Rydberg blockade on a 19-site patch of the maple-leaf lattice, at detuning Δ = 4

19 atoms sit on a triangular grid of spacing 1 (dots are empty):
 .   .   .   1   .
   .   2   3   4   .
 .   5   6   7   .
   8   .   9  10  11
12  13  14  15  16
  17  18  19   .   .
A radius of 1.3 blockades 36 pairs. No such pair may be doubly excited. In units of half the Rabi frequency, H = −Σ σˣᵢ − Δk on the allowed configurations, where k counts excited atoms and Δ = 4. Bound the lowest energy E₀.

Bounds, including those on Hψ/ψ, ⟨k⟩ and the cliques' levels, are rounded outwards (lower ones down, upper ones up) unless marked ≈. Widths come from the printed bounds.

Keeping the blockade only inside the cliques {1,3,4}, {2,5,6}, {7,9,10}, {8,12}, {11,16}, {13,17,18}, {14,15,19} enlarges the space, which can only lower the energy. Each clique is then a superatom whose drive grows as √size, with lowest level −(4 + √(16 + 4×3))/2 > −4.646 and −(4 + √(16 + 4×2))/2 > −4.45, so E₀ ≥ −5×4.646 − 2×4.45 = −32.13.

Off-diagonal elements are ≤ 0, so E₀ ≥ min Hψ/ψ for any ψ > 0 (Barta). The N(k) configurations with k excitations leave at most F(k) atoms free to be excited. Take ψ = 1.6ᵏ. Then Hψ/ψ (last column) is lowest for an excited set that leaves the most free:
k | N | such a set | its free atoms | F | −k/1.6 − 4k − 1.6F ≥
0 | 1 | {} | {1…19} | 19 | −30.4
1 | 19 | {1} | {2,5…19} | 16 | −30.23
2 | 135 | {1,2} | {7…19} | 13 | −30.05
3 | 452 | {1,2,7} | {8,11…19} | 10 | −29.88
4 | 741 | {1,2,7,11} | {8,12,13,14,15,17,18,19} | 8 | −31.3
5 | 562 | {1,2,7,8,11} | {14,15,17,18,19} | 5 | −31.13
6 | 163 | {1,2,7,8,11,17} | {14,15,19} | 3 | −32.55
7 | 12 | {1,2,7,8,11,14,17} | {} | 0 | −32.38
So this ψ gives E₀ ≥ −32.55. From above, ψ = 6.7ᵏ weights the rows by N×44.89ᵏ, mostly k = 5 (1.75%), k = 6 (22.81%) and k = 7 (75.38%). The unrounded weights give ⟨k⟩ ≥ 6.735, so E₀ ≤ −(4 + 2/6.7)⟨k⟩ ≤ −28.95.

Now let ψ be any function of k. Barta gives E₀ ≥ −32.21 if every ratio r(k) = ψ(k+1)/ψ(k) has F(k)r(k) ≤ 32.21 − 4k − k/r(k−1). Rounding each down:
  r(0) = 32.21/19 → 1.695
  r(1) = (32.21 − 4 − 1/1.695)/16 → 1.726
  r(2) = (32.21 − 8 − 2/1.726)/13 → 1.773
  r(3) = (32.21 − 12 − 3/1.773)/10 → 1.851
  r(4) = (32.21 − 16 − 4/1.851)/8 → 1.756
  r(5) = (32.21 − 20 − 5/1.756)/5 → 1.872
  r(6) = (32.21 − 24 − 6/1.872)/3 → 1.668
and finally 32.21 − 28 − 7/1.668 ≈ 0.013 ≥ 0. This is a tridiagonal eigenproblem with squared off-diagonals (k+1)F(k) = 19, 32, 39, 40, 40, 30, 21. Rayleigh's upper bound replaces F(k) by its mean (k+1)N(k+1)/N(k), giving 19, 2²×135/19 ≈ 28.4, 3²×452/135 ≈ 30.1, 4²×741/452 ≈ 26.2, 5²×562/741 ≈ 19.0, 6²×163/562 ≈ 10.4, 7²×12/163 ≈ 3.61.

Barta's and Rayleigh's bounds, each optimized separately, with parameters counted after symmetry and widths relative to the 2.2844 that driving provably gains below −28:
  ψ(k), from the two tridiagonal eigenvalues (7 parameters): [−32.2032, −29.0069], 140%
  a factor per excited atom (19 parameters, 0.2 s): [−31.4515, −30.2165], 54%
  × a function of k (25 parameters): [−31.2569, −30.2169], 46%
  × a factor per free atom (42 parameters, 1 s): [−30.4116, −30.2736], 6.0%
  × pair factors at distance 2 in the blockade graph (78 parameters, 3 s): [−30.3732, −30.2758], 4.3%
  eigenvector (all 2085 configurations): [−30.2845, −30.2844]

With 78 parameters, the ψ found by minimizing ⟨H⟩ has min Hψ/ψ ≈ −36.88, while Barta's best ψ has ⟨H⟩ ≈ −30.22.

Eigenvectors also give E₀ ≥ −28.6649 at Δ = 3.75 and −31.9168 at 4.25. By concavity in Δ, the ground state's ⟨k⟩ lies between 4(30.2844 − 28.6649) = 6.478 and 4(31.9168 − 30.2844) = 6.5296. So a measurement finds one of the 12 maximum independent sets with probability ≥ ⟨k⟩ − 6 ≥ 0.478 (numerically 0.60).